Shooting with a truncated series for a quadratic-plus-quartic potential in four dimensions

(a) A particle in four dimensions has H = −∇² + V with V = 4r⁴ + r²/2 (ħ²/2m = 1). E₀ is its lowest energy. Enclose E₀ with a few terms of a Taylor series.
(b) E₀ is its lowest energy with angular momentum ℓ = 1. The rest is as in (a).
(c) E₀ is its lowest energy with angular momentum ℓ = 2. The rest is as in (a).

Bounds are rounded outwards (lower ones down, upper ones up). Gaps and percentages come from the rounded numbers as printed.

(a) The ground state has no node, so work among radial states. Here ∇²ψ = ψ″ + 3ψ′/r, with weight r³.

Solve (H − E)Pφ = 0 by a series P = Σcₙrⁿ with c₀ = 1, and cut it off, leaving (H − E)Pφ = Rφ. If P > 0 and R ≥ 0, Barta's inequality gives E₀ ≥ E. If R ≤ 0 up to a first zero of P, then Pφ cut off there is a trial state, and E₀ ≤ E.

With E = 8 and φ = e^(−r²), n(n + 2)cₙ = (4n − 8)cₙ₋₂ − (7/2)cₙ₋₄ + 4cₙ₋₆. So c₂ = 0/8 = 0, c₄ = (−7/2)/24 = −7/48 and c₆ = (−7/3 + 4)/48 = 5/144. Stopping there,
  P = 5r⁶/144 − 7r⁴/48 + 1 = (r² − 4)²(5r²/144 + 71/1152) + (9/128)(r² − 4/9)² > 0
  R = 5r¹⁰/36 − 203r⁸/288 + 43r⁶/32 = (5/36)r⁶(r² − 3)² + 37r⁸/288 + 3r⁶/32 ≥ 0
so E₀ ≥ 8.

With E = 9 and φ = e^(−7r²/4), n(n + 2)cₙ = (7n − 9)cₙ₋₂ − (47/4)cₙ₋₄ + 4cₙ₋₆. So c₂ = 5/8, c₄ = (95/8 − 47/4)/24 = 1/192 and c₆ = (11/64 − 235/32 + 4)/48 = −203/3072. Stopping there,
  P(3) = 1 + 45/8 + 27/64 − 49329/1024 < 0
  −R = 203r¹⁰/768 − 9797r⁸/12288 + 683r⁶/1024 = (203/768)r⁶(r² − 3/2)² + r⁶(37/512 − 53r²/12288) ≥ 0 up to r = 3
so E₀ ≤ 9.

So 8.00 ≤ E₀ ≤ 9.00, a gap of 11% of the zero-point energy. Numerically (uncertified) E₀ ≈ 8.914. On the same scale the lower bound misses it by 10%, and the upper by 0.96%.

(b) Writing ψ = rYf(r), with Y a spherical harmonic, makes f a radial function in 6 dimensions, with ∇²f = f″ + 5f′/r and weight r⁵.

With E = 13 and φ = e^(−2r²), n(n + 4)cₙ = (8n − 5)cₙ₋₂ − (31/2)cₙ₋₄ + 4cₙ₋₆. So c₂ = 11/12, c₄ = (99/4 − 31/2)/32 = 37/128 and c₆ = (1591/128 − 341/24 + 4)/60 = 853/23040. Stopping there,
  P = 853r⁶/23040 + 37r⁴/128 + 11r²/12 + 1 > 0
  R = 853r¹⁰/5760 + 26837r⁸/46080 + 31577r⁶/23040 ≥ 0
so E₀ ≥ 13.

With E = 16 and φ = e^(−3r²/2), n(n + 4)cₙ = (6n − 10)cₙ₋₂ − (17/2)cₙ₋₄ + 4cₙ₋₆. So c₂ = 2/12 = 1/6 and c₄ = (7/3 − 17/2)/32 = −37/192. Stopping there,
  P(2) = 1 + 2/3 − 37/12 < 0
  −R = 37r⁸/48 − 295r⁶/128 + 233r⁴/96 = (37/48)r⁴(r² − 3/2)² + r⁶/128 + 133r⁴/192 ≥ 0 up to r = 2
so E₀ ≤ 16.

With E = 15 and φ = e^(−2r²), n(n + 4)cₙ = (8n − 7)cₙ₋₂ − (31/2)cₙ₋₄ + 4cₙ₋₆. So c₂ = 9/12 = 3/4, c₄ = (75/4 − 31/2)/32 = 13/128, c₆ = (533/128 − 93/8 + 4)/60 = −443/7680 and c₈ = (−8417/2560 − 403/256 + 3)/96 = −1589/81920. Stopping there,
  P(2) = 1 + 3 + 13/8 − 443/120 − 1589/320 < 0
  −R = 1589r¹²/20480 − 34369r¹⁰/491520 + 28423r⁸/245760 = (1589/20480)r⁸(r² − 1/2)² + 3767r¹⁰/491520 + 2957r⁸/30720 ≥ 0 up to r = 2
so E₀ ≤ 15.

So 13.00 ≤ E₀ ≤ 15.00, a gap of 14% of the height above the bottom of the well. Numerically (uncertified) E₀ ≈ 14.649. On the same scale the lower bound misses it by 11%, and the upper bounds 16.00 and 15.00 by 9.2% and 2.4%.

(c) Writing ψ = r²Yf(r), with Y a spherical harmonic, makes f a radial function in 8 dimensions, with ∇²f = f″ + 7f′/r and weight r⁷.

With E = 19 and φ = e^(−2r²), n(n + 6)cₙ = (8n − 3)cₙ₋₂ − (31/2)cₙ₋₄ + 4cₙ₋₆. So c₂ = 13/16 and c₄ = (377/16 − 31/2)/40 = 129/640. Stopping there,
  P = 129r⁴/640 + 13r²/16 + 1 > 0
  R = 129r⁸/160 + 161r⁶/1280 + 61r⁴/128 ≥ 0
so E₀ ≥ 19.

With E = 64/3 and φ = e^(−2r²), n(n + 6)cₙ = (8n − 16/3)cₙ₋₂ − (31/2)cₙ₋₄ + 4cₙ₋₆. So c₂ = (32/3)/16 = 2/3, c₄ = (160/9 − 31/2)/40 = 41/720 and c₆ = (328/135 − 31/3 + 4)/72 = −527/9720. Stopping there,
  P(3) = 1 + 6 + 369/80 − 1581/40 < 0
  −R = 527r¹⁰/2430 − 4153r⁸/3888 + 162919r⁶/116640 = (527/2430)r⁶(r² − 5/2)² + 7r⁸/432 + 4819r⁶/116640 ≥ 0 up to r = 3
so E₀ ≤ 64/3 < 21.34.

So 19.00 ≤ E₀ ≤ 21.34, a gap of 11% of the height above the bottom of the well. Numerically (uncertified) E₀ ≈ 20.976. On the same scale the lower bound misses it by 9.4%, and the upper by 1.7%.